Nine strictly correlated dipoles in a Gaussian dot

In the continuous plane, nine dipoles have a density ρ ∝ exp(−r²). Pairs at distance d repel with w = 1/d³. V is the least mean repulsion of any plan, a joint distribution of the 9 positions with density ρ.

Bounds on V are rounded outwards (lower ones down, upper ones up), and percentages come from the printed numbers unless stated otherwise.

A first bound uses only ∫r²ρ = 9·1 = 9. As Σ_{i<j} d² = 9Σ|r_i|² − |Σr_i|², the mean d² of the 36 pairs is at most (1/4)·9 = 2.25, and since w is falling and convex in d², V is at least 36 times w at that d²: V ≥ 10.6.

Upper bounds. The mean number N(r) within r is 1, 2, … at r = 0.343, 0.501, 0.637, 0.767, 0.901, 1.05, 1.23, 1.48. Cut ρ into 1800 thin annuli of equal weight, deal them into 200 equally likely configurations, optimize each one's angles and rotate it at random. Placing dipoles at N(r) = t, 1 + t, 2 + t, … for 0 < t < 1 gives V ≤ 37.667, the zigzag t, 2 − t, 2 + t, 4 − t, 4 + t, … gives 36.273, and annealing the deal gives 35.746 (4 s).

Lower bounds. Suppose w ≥ g = u(r) + u(r′) + Σ_{l≤L} K_l(r, r′) cos lθ at all radii and mutual angles θ, where each kernel K_l is positive semidefinite. Summed over all pairs and self-pairs, its term is a sum of squared multipole moments, which average at least those of ρ (zero for l > 0). So V ≥ 8∫ρu + ½∬ρρK₀ − ½Σ∫ρK_l(r, r). A semidefinite program finds g in 18 radial splines, and interval arithmetic checks it everywhere, lowering it slightly where needed. Gaps to the best plan are relative to its repulsion:
L | unknowns | V ≥ | gap | time | g at r = r′ = 0.83
0 | 171 | 15.245 | 57% | 5 s | 0.219
1 | 342 | 27.266 | 24% | 10 s | 0.593 + 0.615 cos θ
2 | 513 | 32.967 | 7.8% | 10 s | 1.086 + 1.426 cos θ + 0.559 cos 2θ
3 | 684 | 35.286 | 1.3% | 11 s | 1.548 + 2.184 cos θ + 1.071 cos 2θ + 0.385 cos 3θ
4 | 855 | 35.685 | 0.17% | 11 s | 1.808 + 2.555 cos θ + 1.396 cos 2θ + 0.577 cos 3θ + 0.146 cos 4θ
6 | 1197 | 35.692 | 0.15% | 15 s | 1.817 + 2.572 cos θ + 1.411 cos 2θ + 0.589 cos 3θ + 0.154 cos 4θ + 0.006 cos 5θ + 0.002 cos 6θ

So 35.692 ≤ V ≤ 35.746. What follows is uncertified. In the best plan, multipole fluctuations account for 6% of the unrounded gap (l = 0), 21% (l = 1), 3% (l = 2) and 5% (l = 3). The rest is any other l, w − g on the plan's pairs, and discretization.

The bound's derivative approximates the Kantorovich potential v = δV/δρ; a trap −v would balance the repulsion. The last three columns are averages over the best plan, for a dipole at r and for the count within r:
r | N(r) | ρ | v − v(2) | outward force | distance to nearest neighbour | count's variance
0.15 | 0.20 | 2.8 | 24.4 | 11 | 0.65 | 0.16
0.26 | 0.59 | 2.7 | 22.8 | 17 | 0.65 | 0.24
0.42 | 1.46 | 2.4 | 19.4 | 23 | 0.66 | 0.27
0.55 | 2.35 | 2.1 | 16.1 | 25 | 0.66 | 0.39
0.66 | 3.18 | 1.9 | 13.4 | 25 | 0.68 | 0.18
0.78 | 4.10 | 1.6 | 10.6 | 22 | 0.71 | 0.37
0.89 | 4.92 | 1.3 | 8.35 | 19 | 0.74 | 0.52
1 | 5.69 | 1.1 | 6.47 | 16 | 0.78 | 0.30
1.2 | 6.87 | 0.68 | 3.92 | 10 | 0.87 | 0.49
1.3 | 7.34 | 0.53 | 2.98 | 8.4 | 0.92 | 0.54
1.6 | 8.30 | 0.22 | 1.15 | 4.3 | 1.1 | 0.22
2 | 8.84 | 0.052 | 0 | 1.8 | 1.4 | 0.14

How closely the rounded series for g follow w at r = r′ = 0.83 (rounded and not yet lowered, they can slightly exceed it):
θ | w | L = 1 | L = 2 | L = 4 | L = 6
15° | 98.307 | 1.187 | 2.948 | 5.966 | 6.018
30° | 12.609 | 1.126 | 2.600 | 4.646 | 4.666
45° | 3.901 | 1.028 | 2.094 | 3.061 | 3.061
60° | 1.749 | 0.901 | 1.520 | 1.738 | 1.737
75° | 0.969 | 0.752 | 0.971 | 0.925 | 0.927
90° | 0.618 | 0.593 | 0.527 | 0.558 | 0.558
105° | 0.438 | 0.434 | 0.233 | 0.419 | 0.417
120° | 0.337 | 0.286 | 0.094 | 0.337 | 0.337
150° | 0.243 | 0.060 | 0.131 | 0.220 | 0.221
180° | 0.219 | −0.022 | 0.219 | 0.218 | 0.217

Each program's dual is a relaxed pair distribution. In any plan 9 + 2⟨Σ_{i<j} cos lθ⟩ is a mean square, but these distributions need to keep it nonnegative only for l ≤ L:
l | L = 1 | L = 2 | L = 4 | L = 6 | plan
1 | 0.6 | 0.04 | 0.2 | 0.2 | 0.3
2 | −57 | 1.8 | 0.3 | 0.4 | 0.3
3 | 29 | −44 | 5 | 5 | 4
4 | 65 | 38 | 2.7 | 2.1 | 2.2
5 | −23 | 8 | −0.5 | 1.8 | 1.7
6 | −30 | 41 | 38 | 38 | 33

Some of the plan's configurations, as radii and angles from the outermost, with their repulsion before rounding:
1.8 at 0°, 1.4 at 145°, 1.3 at 73°, 0.82 at 253°, 0.77 at 319°, 0.67 at 187°, 0.62 at 29°, 0.55 at 110°, 0.11 at 275°: repulsion 34.9
1.7 at 0°, 1.4 at 136°, 1.2 at 68°, 0.92 at 248°, 0.81 at 312°, 0.70 at 184°, 0.56 at 20°, 0.48 at 108°, 0.18 at 262°: repulsion 35.7
1.7 at 0°, 1.3 at 131°, 1.1 at 64°, 1.0 at 244°, 0.85 at 308°, 0.72 at 183°, 0.53 at 14°, 0.43 at 107°, 0.24 at 258°: repulsion 36.1
1.5 at 0°, 1.4 at 127°, 1.1 at 243°, 1.0 at 63°, 0.83 at 305°, 0.80 at 181°, 0.46 at 11°, 0.43 at 113°, 0.29 at 246°: repulsion 36.4
2.4 at 0°, 1.1 at 124°, 1.1 at 237°, 1.0 at 58°, 1.0 at 303°, 0.63 at 180°, 0.61 at 0°, 0.33 at 92°, 0.32 at 268°: repulsion 35.3